Is the CCSD density matrix that of any state? HNCl⁻ with N–Cl at 3.7 Å, (8e, 6o)

The model geometry is Cs, with these bond lengths in Å: N–Cl 1.86; N–H 1.04. Angle: H–N–Cl 96°. From there N–Cl is set to 3.7 Å, the pieces moving rigidly. H is the Coulomb Hamiltonian of 8 electrons in the 6 natural orbitals of a ¹A′ CASSCF/cc-pVDZ solution, with 9 inner orbitals (7 a′, 2 a″) kept full. This finite model is defined by its integrals in double precision, and its lower bounds say nothing about the continuum.

Orbitals (Cs labels; main atomic weights):
1 (a′): Cl 3p
2 (a′): N 2s
3 (a′): σ(N–H); N 2p 63%, H 1s 36%
4 (a″): N 2pπ
5 (a′): N 2p
6 (a′): σ*(N–H); H 1s 56%, N 2p 30%

The determinant Φ with occupations |222200⟩ lies at −514.4048 hartree. E is H's lowest singlet eigenvalue, in millihartree (mEh) from there, and −E will be called the correlation energy. Which positivity conditions do the CCSD moments break, and does that take the CCSD energy below E?

Energy bounds are rounded outwards (lower ones down, upper ones up), and the Hartree–Fock, MP2, CCSD and CCSD(T) energies towards E. The bounds' gaps, and the percentages that follow, come from the printed numbers, and are rounded up where marked ≤.

⟨H⟩ is linear in the one- and two-electron density matrices (the moments), so its minimum under conditions that every state obeys is a lower bound, here certified in interval arithmetic. The minimizing moments are called the optimum. With annihilators a, occupations n = a†a and their total N, ⟨B†B⟩ ≥ 0 for any linear combination B of monomials aa (D), a†a† (Q) or a†a (G). For aaa (T1) or a†aa (T2), the three-electron terms cancel in ⟨B†B + BB†⟩ ≥ 0. The moments are spin-invariant, and obey the sum rules ⟨X(N − 8)⟩ = ⟨XS_z⟩ = 0 for X = 1 or a†a.

Full CI (65 ¹A′ functions) gives a state Ψ with the leading weights |222200⟩ 0.660, |222020⟩ 0.327, |220202⟩ 0.0076, |220022⟩ 0.0038, |202220⟩ 0.00087. Another singlet lies only about 1.3 mEh higher, so an optimum may resemble a mixture of states more than Ψ. Ψ proves E ≤ −49.950 and is numerically exact, so a lower bound's gap to that is its own slack. MP2, CCSD (iterated from the CISD amplitudes) and CCSD(T) are floating-point values for the same H, on the restricted Hartree–Fock solution that Φ relaxes to. Its HOMO–LUMO gap is 0.36 hartree. In mEh from Φ, it lies at −0.074, MP2 at −24.304, CCSD at −49.884 and CCSD(T) at −49.906.

The CCSD moments are symmetrized matrix elements between its left (Λ) and right states. They obey the sum rules and give its energy, but since the two states differ, squares need not be positive. Like the optima, they are uncertified. In this selection, n with no arrow counts both spins.
rounded mean of | Ψ | CCSD | DQG+T1+T2 | DQG
n₁ | 2.000 | 2.000 | 2.000 | 2.000
n₂ | 1.998 | 1.998 | 1.998 | 1.994
n₃ | 1.977 | 1.977 | 1.977 | 1.975
n₄ | 1.338 | 1.335 | 1.338 | 1.438
n₅ | 0.664 | 0.667 | 0.664 | 0.569
n₆ | 0.024 | 0.023 | 0.024 | 0.024
a†₅↑a†₅↓a₄↓a₄↑ | −0.470 | −0.471 | −0.470 | −0.444
a†₆↑a†₆↓a₃↓a₃↑ | −0.106 | −0.106 | −0.106 | −0.106
a†₅↑a†₅↓a₂↓a₂↑ | −0.024 | −0.024 | −0.024 | −0.041

An eigenvalue is the least value of a condition's mean square over B with coefficients of norm 1. For the CCSD moments:
condition | eigenvalue | its operator B
D | −0.00024 | 0.89 a₆↓a₆↑ − 0.34 a₅↓a₅↑ − 0.24 a₄↓a₄↑ − 0.12 a₆↓a₅↑ + 0.12 a₆↑a₅↓ + …
Q | −0.00022 | 0.68 a†₃↑a†₃↓ − 0.59 a†₄↑a†₄↓ − 0.41 a†₅↑a†₅↓ + …
G | −0.00019 | 0.51 a†₃↑a₆↑ + 0.51 a†₃↓a₆↓ − 0.45 a†₁↑a₅↑ − 0.45 a†₁↓a₅↓ − 0.14 a†₂↑a₅↑ + …
T1 | −0.00029 | 0.81 a₆↓a₆↑a₁↑ − 0.30 a₅↓a₅↑a₁↑ + 0.28 a₆↓a₅↑a₃↑ − 0.22 a₆↑a₅↑a₃↓ − 0.21 a₄↓a₄↑a₁↑ + …
T2 | −0.0022 | 0.61 a†₄↓a₅↓a₅↑ − 0.45 n₅↑a₄↑ − 0.45 n₅↓a₄↑ + 0.41 n₄↓a₄↑ − 0.13 n₆↑a₄↑ + …

CCSD violates Q, for example on orbitals 4 [N 2pπ] and 5 [N 2p]. Take B₁ = a†₅↑a†₅↓ and B₂ = a†₄↑a†₄↓.
rounded mean of | Ψ | CCSD
B₁†B₁ = (1−n₅↑)(1−n₅↓) = 1 − n₅↑ − n₅↓ + n₅↑n₅↓ | 0.667722 | 0.666577
B₂†B₂ = (1−n₄↑)(1−n₄↓) = 1 − n₄↑ − n₄↓ + n₄↑n₄↓ | 0.331130 | 0.332355
B₁†B₂ = a₅↓a₅↑a†₄↑a†₄↓ = a†₄↑a†₄↓a₅↓a₅↑ | −0.470197 | −0.470689
In the last column the cross term's size exceeds the Cauchy–Schwarz limit √(0.666577×0.332355) = 0.470681. For B = 12B₁ + 17B₂, ⟨B†B⟩ = 144×0.666577 + 289×0.332355 − 408×0.470689 = −0.003429, against 0.008162 in Ψ.

CCSD violates G, for example on orbitals 1 [Cl 3p], 3 [σ(N–H)], 5 [N 2p] and 6 [σ*(N–H)]. Take B₁ = a†₆↓a₃↓, B₂ = a†₃↑a₆↑ and B₃ = a†₁↑a₅↑.
rounded mean of | Ψ | CCSD
B₁†B₁ = n₃↓(1−n₆↓) = n₃↓ − n₃↓n₆↓ | 0.98810 | 0.98819
B₂†B₂ = (1−n₃↑)n₆↑ = n₆↑ − n₃↑n₆↑ | 0.01150 | 0.01148
B₃†B₃ = (1−n₁↑)n₅↑ = n₅↑ − n₁↑n₅↑ | 0.00005 | 0.00004
B₁†B₂ = a†₃↓a₆↓a†₃↑a₆↑ = a†₃↑a†₃↓a₆↓a₆↑ | −0.10636 | −0.10631
B₁†B₃ = a†₃↓a₆↓a†₁↑a₅↑ = a†₁↑a†₃↓a₆↓a₅↑ | −0.00396 | −0.00375
B₂†B₃ = a†₆↑a₃↑a†₁↑a₅↑ = −a†₁↑a†₆↑a₅↑a₃↑ | 0.00044 | 0.00052
For B = B₁ + 9B₂ − 10B₃, the last column gives ⟨B†B⟩ = 0.98819 + 81×0.01148 + 100×0.00004 − 18×0.10631 + 20×0.00375 − 180×0.00052 = −0.01011, against 0.01012 in Ψ.

CCSD violates T1, for example on orbitals 2 [N 2s], 3 [σ(N–H)], 4 [N 2pπ], 5 [N 2p] and 6 [σ*(N–H)]. Take B₁ = a₃↓a₃↑a₂↑, B₂ = a₄↓a₄↑a₂↑, B₃ = a₅↓a₅↑a₂↑ and B₄ = a₆↓a₆↑a₂↑ (braces are anticommutators).
rounded mean of | Ψ | CCSD
{B₁†, B₁} = n₂↑n₃↑n₃↓ + (1−n₂↑)(1−n₃↑)(1−n₃↓) = 1 − n₂↑ − n₃↑ − n₃↓ + n₂↑n₃↑ + n₂↑n₃↓ + n₃↑n₃↓ | 0.98717 | 0.98726
{B₂†, B₂} = n₂↑n₄↑n₄↓ + (1−n₂↑)(1−n₄↑)(1−n₄↓) | 0.66787 | 0.66650
{B₃†, B₃} = n₂↑n₅↑n₅↓ + (1−n₂↑)(1−n₅↑)(1−n₅↓) | 0.33131 | 0.33267
{B₄†, B₄} = n₂↑n₆↑n₆↓ + (1−n₂↑)(1−n₆↑)(1−n₆↓) | 0.01236 | 0.01233
{B₁†, B₂} = [n₂↑ + (1−n₂↑)]a†₃↑a†₃↓a₄↓a₄↑ = a†₃↑a†₃↓a₄↓a₄↑ | 0.00579 | 0.00449
{B₁†, B₃} = [n₂↑ + (1−n₂↑)]a†₃↑a†₃↓a₅↓a₅↑ = a†₃↑a†₃↓a₅↓a₅↑ | −0.00801 | −0.00597
{B₁†, B₄} = [n₂↑ + (1−n₂↑)]a†₃↑a†₃↓a₆↓a₆↑ = a†₃↑a†₃↓a₆↓a₆↑ | −0.10636 | −0.10631
{B₂†, B₃} = [n₂↑ + (1−n₂↑)]a†₄↑a†₄↓a₅↓a₅↑ = a†₄↑a†₄↓a₅↓a₅↑ | −0.47020 | −0.47069
{B₂†, B₄} = [n₂↑ + (1−n₂↑)]a†₄↑a†₄↓a₆↓a₆↑ = a†₄↑a†₄↓a₆↓a₆↑ | −0.00356 | −0.00205
{B₃†, B₄} = [n₂↑ + (1−n₂↑)]a†₅↑a†₅↓a₆↓a₆↑ = a†₅↑a†₅↓a₆↓a₆↑ | 0.00308 | 0.00256
For B = B₁ − 9B₂ − 13B₃ + 10B₄, the last column gives ⟨B†B + BB†⟩ = 0.98726 + 81×0.66650 + 169×0.33267 + 100×0.01233 − 18×0.00449 + 26×0.00597 − 20×0.10631 − 234×0.47069 + 180×0.00205 − 260×0.00256 = −0.06187, against 0.10207 in Ψ.

CCSD violates T2, for example on orbitals 4 [N 2pπ], 5 [N 2p] and 6 [σ*(N–H)]. Take B₁ = a†₄↓a₅↓a₅↑, B₂ = n₄↓a₄↑, B₃ = n₅↑a₄↑ and B₄ = n₆↑a₄↑, with {B₁†, B₄} = 0.
rounded mean of | Ψ | CCSD
{B₁†, B₁} = (1−n₄↓)n₅↑n₅↓ + n₄↓(1−n₅↑)(1−n₅↓) = n₄↓ − n₄↓n₅↑ − n₄↓n₅↓ + n₅↑n₅↓ | 0.9988 | 0.9989
{B₂†, B₂} = n₄↑n₄↓ + (1−n₄↑)n₄↓ | 0.6689 | 0.6676
{B₃†, B₃} = n₄↑n₅↑ + (1−n₄↑)n₅↑ | 0.3322 | 0.3334
{B₄†, B₄} = n₄↑n₆↑ + (1−n₄↑)n₆↑ | 0.0118 | 0.0117
{B₁†, B₂} = a†₅↑a†₅↓a₄↓a†₄↓a₄↓a₄↑ = a†₅↑a†₅↓a₄↓a₄↑ | −0.4702 | −0.4707
{B₁†, B₃} = a†₅↑a₅↑a₄↑a†₅↑a†₅↓a₄↓ = −a†₅↑a†₅↓a₄↓a₄↑ | 0.4702 | 0.4707
{B₂†, B₃} = n₄↑n₄↓n₅↑ + (1−n₄↑)n₄↓n₅↑ = n₄↓n₅↑ | 0.0011 | 0.0010
{B₂†, B₄} = n₄↑n₄↓n₆↑ + (1−n₄↑)n₄↓n₆↑ = n₄↓n₆↑ | 0.0079 | 0.0117
{B₃†, B₄} = n₄↑n₅↑n₆↑ + (1−n₄↑)n₅↑n₆↑ = n₅↑n₆↑ | 0.0039 | 0.0000
For B = 7B₁ + 5B₂ − 10B₃ − 5B₄, the last column gives ⟨B†B + BB†⟩ = 49×0.9989 + 25×0.6676 + 100×0.3334 + 25×0.0117 − 70×0.4707 − 140×0.4707 − 100×0.0010 − 50×0.0117 + 100×0.0000 = −0.2634, against 0.3217 in Ψ.

The lower bounds L are:
conditions | L | gap over −E | seconds
DQ | −68.841 | 38% | 0.1
DQG | −50.758 | 1.6% | 0.3
DQG+T1 | −50.453 | 1.0% | 0.4
DQG+T1+T2 | −49.952 | ≤ 0.0041% | 1.8
Each comes with an identity ⟨H⟩ − L = a sum of squares, which holds for any moments that obey the sum rules. Split by condition, the certificates found give, in mEh:
certificate | moments | D | Q | G | T1 | T2 | rounding | ⟨H⟩ − L
DQ | Ψ | 8.262 | 10.628 | – | – | – | 0.001 | 18.891
DQ | CCSD | 8.288 | 10.668 | – | – | – | 0.001 | 18.957
DQG | Ψ | 0.063 | 0.225 | 0.520 | – | – | 0.000 | 0.808
DQG | CCSD | 0.093 | 0.250 | 0.531 | – | – | 0.000 | 0.874
DQG+T1 | Ψ | 0.005 | 0.163 | 0.255 | 0.081 | – | −0.001 | 0.503
DQG+T1 | CCSD | 0.015 | 0.197 | 0.291 | 0.066 | – | 0.000 | 0.569
DQG+T1+T2 | Ψ | 0.000 | 0.000 | 0.000 | 0.000 | 0.001 | 0.001 | 0.002
DQG+T1+T2 | CCSD | 0.000 | 0.019 | 0.000 | 0.000 | 0.049 | 0.000 | 0.068

CCSD is at least 0.066 mEh above E (about 0.13% of −E), although no state has its moments. CCSD(T) is at least 0.044 mEh above E (about 0.088% of −E). MP2 is at least 25.646 mEh above E (about 51% of −E).